Choosing moments to bound the energy of an acyclic C₁₄H₁₆ hydrocarbon in the Hubbard model

The molecule is C₁₄H₁₆, with the SMILES C=CC=CC=CC(C=C)=CC=CC=C. Its 14 carbons, numbered in that order, have one π orbital each, and the 13 bonds are 1–2–…–9, 10–11–12–13–14 and 7–10. The Hamiltonian is H = −t Σ hᵢⱼ + U Σ nᵢ↑nᵢ↓, where hᵢⱼ = Σσ (c†ᵢσ cⱼσ + h.c.) hops along a bond. Here t = 1 and U = 2, so energies are in units of t.

E₀ is the lowest energy of this finite lattice model with 14 π electrons. Which of nine families of constraints raise a lower bound on it most cheaply?

Bounds are rounded outwards (lower ones down, upper ones up). Unless stated otherwise, gaps and percentages come from the printed numbers.

The Hückel levels are ±2.086, ±1.778, ±1.618, ±1.198, ±1, ±0.618 and ±0.225, so 14 free electrons close a shell below a gap of 0.450, at a total of −17.05. With the interaction, the best determinant found, which breaks spin symmetry with |n↑ − n↓| up to 0.55, gives E₀ ≤ −10.216, and a matrix-product state of bond dimension 200 gives E₀ ≤ −11.230. Their difference, 1.014, serves as the correlation energy.

A ground state makes the matrix ⟨A†B⟩ positive semidefinite for A, B in any list of operators, and has ⟨A†(Σnᵢ − 14)⟩ = 0, so the least ⟨H⟩ under these conditions is a lower bound. The first list has 1, cᵢσ, nᵢ, nᵢ↑nᵢ↓, cᵢ↑cᵢ↓, the spins Sᵢ and their adjoints. Averaging over spin rotations and particle–hole conjugation leaves 427 unknown moments, and the bound is −17.048, which up to rounding is no better than dropping the interaction. No state has the optimal moments found. They make atom 2 empty, single and double with probabilities p₀ = 0.000, p₁ = 1.000 and p₂ = 0.000, for which Cauchy–Schwarz limits √(⟨h₁₂⟩² + ⟨h₂₃⟩²) to √(8p₁)(√p₀ + √p₂) = 0.00, yet they have √(1.714² + 1.001²) = 1.98.

At atom 7 the equations of motion are
  [c₇↑, H] = −c₆↑ − c₈↑ − c₁₀↑ + 2n₇↓c₇↑,
  [n₇↓c₇↑, H] = 2n₇↓c₇↑ − (n₇↓c₆↑ − S⁻₇c₆↓ + c†₆↓c₇↑c₇↓) − (n₇↓c₈↑ − S⁻₇c₈↓ + c†₈↓c₇↑c₇↓) − (n₇↓c₁₀↑ − S⁻₇c₁₀↓ + c†₁₀↓c₇↑c₇↓).
They suggest some of these nine candidates, each taken together with adjoints, spin-rotated images and i ↔ j:
- Hubbard operators: nᵢ↓cᵢ↑ on the 14 atoms
- bond hops: c†ᵢσ cⱼσ′ on the 13 bonds
- spin-dressed electrons: Sᶻᵢcⱼ↑ + S⁻ᵢcⱼ↓ on the 13 bonds
- charge-dressed electrons: nᵢcⱼ↑ on the 13 bonds
- electron triples: cᵢ↑cᵢ↓cⱼ↑ on the 13 bonds
- distant spin dressings: Sᶻᵢcₖ↑ + S⁻ᵢcₖ↓ on the 13 pairs i, k two bonds apart
- distant hops: c†ᵢσ cₖσ′ on the 13 pairs i, k two bonds apart
- two-site density matrices: ρ ⪰ 0 on the 13 bonds
- stationarity conditions: ⟨[H, A†B]⟩ = 0, true of any eigenstate, for A and B of the form cᵢ↑ or nᵢ↓cᵢ↑

Each round tries every candidate left. The table gives the share of the remaining gap that it closes, and in brackets the moments that it adds. Of those that close at least 2% and a third of the round's largest share, the best per added moment is kept. A row ends when its family is kept. We stop after six rounds. Figures for sets whose bounds aren't printed use unrounded values.

candidate | round 1 | round 2 | round 3 | round 4 | round 5 | round 6
Hubbard operators | 89% (133) | 82% (120)
bond hops | 88% (455) | 81% (455) | 12% (455) | 16% (442) | 6% (416)
spin-dressed electrons | 0% (312) | 46% (299) | 54% (455)
charge-dressed electrons | 60% (312) | 37% (299) | 18% (455) | 10% (715) | 9% (949) | 8% (936)
electron triples | 0% (182) | 7% (169) | 0% (169) | 0% (169) | 0% (169) | 0.1% (156)
distant spin dressings | 0% (309) | 14% (309) | 36% (465) | 40% (751)
distant hops | 0% (629) | 10% (629) | 0% (603) | 6% (564) | <0.1% (525) | 3% (486)
two-site density matrices | 37% (13)
stationarity conditions | 0% (182) | 0% (182) | 1% (127) | 1% (127) | 2% (127) | 4% (114)

round | added | moments | largest block | seconds for the kept set | E₀ ≥ | gap/correlation energy
1 | two-site density matrices | 440 | 15 | 0.5 | −14.890 | 361%
2 | Hubbard operators | 560 | 28 | 0.6 | −11.891 | 65%
3 | spin-dressed electrons | 1015 | 54 | 1.4 | −11.534 | 30%
4 | distant spin dressings | 1766 | 80 | 3.7 | −11.413 | 18%
5 | bond hops | 2182 | 80 | 8.2 | −11.402 | 17%
6 | stationarity conditions | 2296 | 80 | 9.4 | −11.395 | 16%

The spin-dressed electrons work together with the two-site density matrices: they raise the bound by under 0.001 in round 1, but by 1.684 in round 2. Once the Hubbard operators are in, the gain from bond hops falls from 2.965 to 0.079. Leaving one family out of the final set multiplies its gap by 1.01 (two-site density matrices), 2.5 (Hubbard operators), 2.1 (spin-dressed electrons), 1.47 (distant spin dressings), 1.08 (bond hops) and 1.04 (stationarity conditions).

Here are some uncertified moments of the optima found, beside the trial state's. Some spin correlations are left out.

moment | round 1 | round 2 | round 6 | trial state
⟨n₁↑n₁↓⟩ | 0.079 | 0.106 | 0.130 | 0.140
⟨n₂↑n₂↓⟩ | 0.079 | 0.157 | 0.165 | 0.169
⟨n₃↑n₃↓⟩ | 0.062 | 0.134 | 0.154 | 0.169
⟨n₄↑n₄↓⟩ | 0.059 | 0.144 | 0.160 | 0.173
⟨n₅↑n₅↓⟩ | 0.059 | 0.142 | 0.158 | 0.173
⟨h₁₂⟩ | 1.458 | 1.489 | 1.531 | 1.579
⟨h₂₃⟩ | 1.294 | 1.051 | 0.961 | 0.920
⟨h₃₄⟩ | 1.284 | 1.259 | 1.345 | 1.412
⟨h₄₅⟩ | 1.288 | 1.129 | 1.043 | 0.993
⟨h₅₆⟩ | 1.287 | 1.255 | 1.326 | 1.400
⟨S₁·S₂⟩ | – | – | −0.406 | −0.418
⟨S₂·S₃⟩ | – | – | −0.166 | −0.137
⟨S₃·S₄⟩ | – | – | −0.323 | −0.323
⟨S₄·S₅⟩ | – | – | −0.197 | −0.157

The mean occupations per one-electron orbital, each rounded on its own, are:

level | round 1 | round 2 | round 6 | trial state
−2.086 | 1.990 | 1.972 | 1.950 | 1.958
−1.778 | 1.999 | 1.963 | 1.940 | 1.948
−1.618 | 1.995 | 1.955 | 1.939 | 1.942
−1.198 | 1.982 | 1.923 | 1.923 | 1.923
−1.000 | 1.967 | 1.894 | 1.904 | 1.906
−0.618 | 1.979 | 1.777 | 1.857 | 1.870
−0.225 | 1.933 | 1.410 | 1.645 | 1.776
0.225 | 0.067 | 0.590 | 0.355 | 0.224
0.618 | 0.021 | 0.223 | 0.142 | 0.130
1.000 | 0.033 | 0.106 | 0.096 | 0.094
1.198 | 0.018 | 0.077 | 0.077 | 0.077
1.618 | 0.005 | 0.045 | 0.061 | 0.058
1.778 | 0.001 | 0.037 | 0.060 | 0.052
2.086 | 0.010 | 0.028 | 0.050 | 0.042

With the multipliers checked in interval arithmetic, the families kept give −11.395 ≤ E₀ ≤ −11.230. For other values of U, here is the bracket with the first list and Hubbard operators, and the share of it that one more family closes.

U | 1 | 4 | 8 | 16
E₀ ≤ | −13.841 | −7.654 | −4.375 | −2.280
E₀ ≥ | −14.084 | −8.863 | −5.625 | −3.113
bond hops | <0.1% | 10% | 5% | 2%
spin-dressed electrons | 52% | 54% | 55% | 58%
charge-dressed electrons | 20% | 18% | 19% | 16%
electron triples | 0% | 0% | 0% | 0%
distant spin dressings | 42% | 29% | 21% | 10%
distant hops | 0% | 0% | 0% | 0%
two-site density matrices | 0% | 0% | 0% | 0%
stationarity conditions | 0% | 0% | 0% | 0%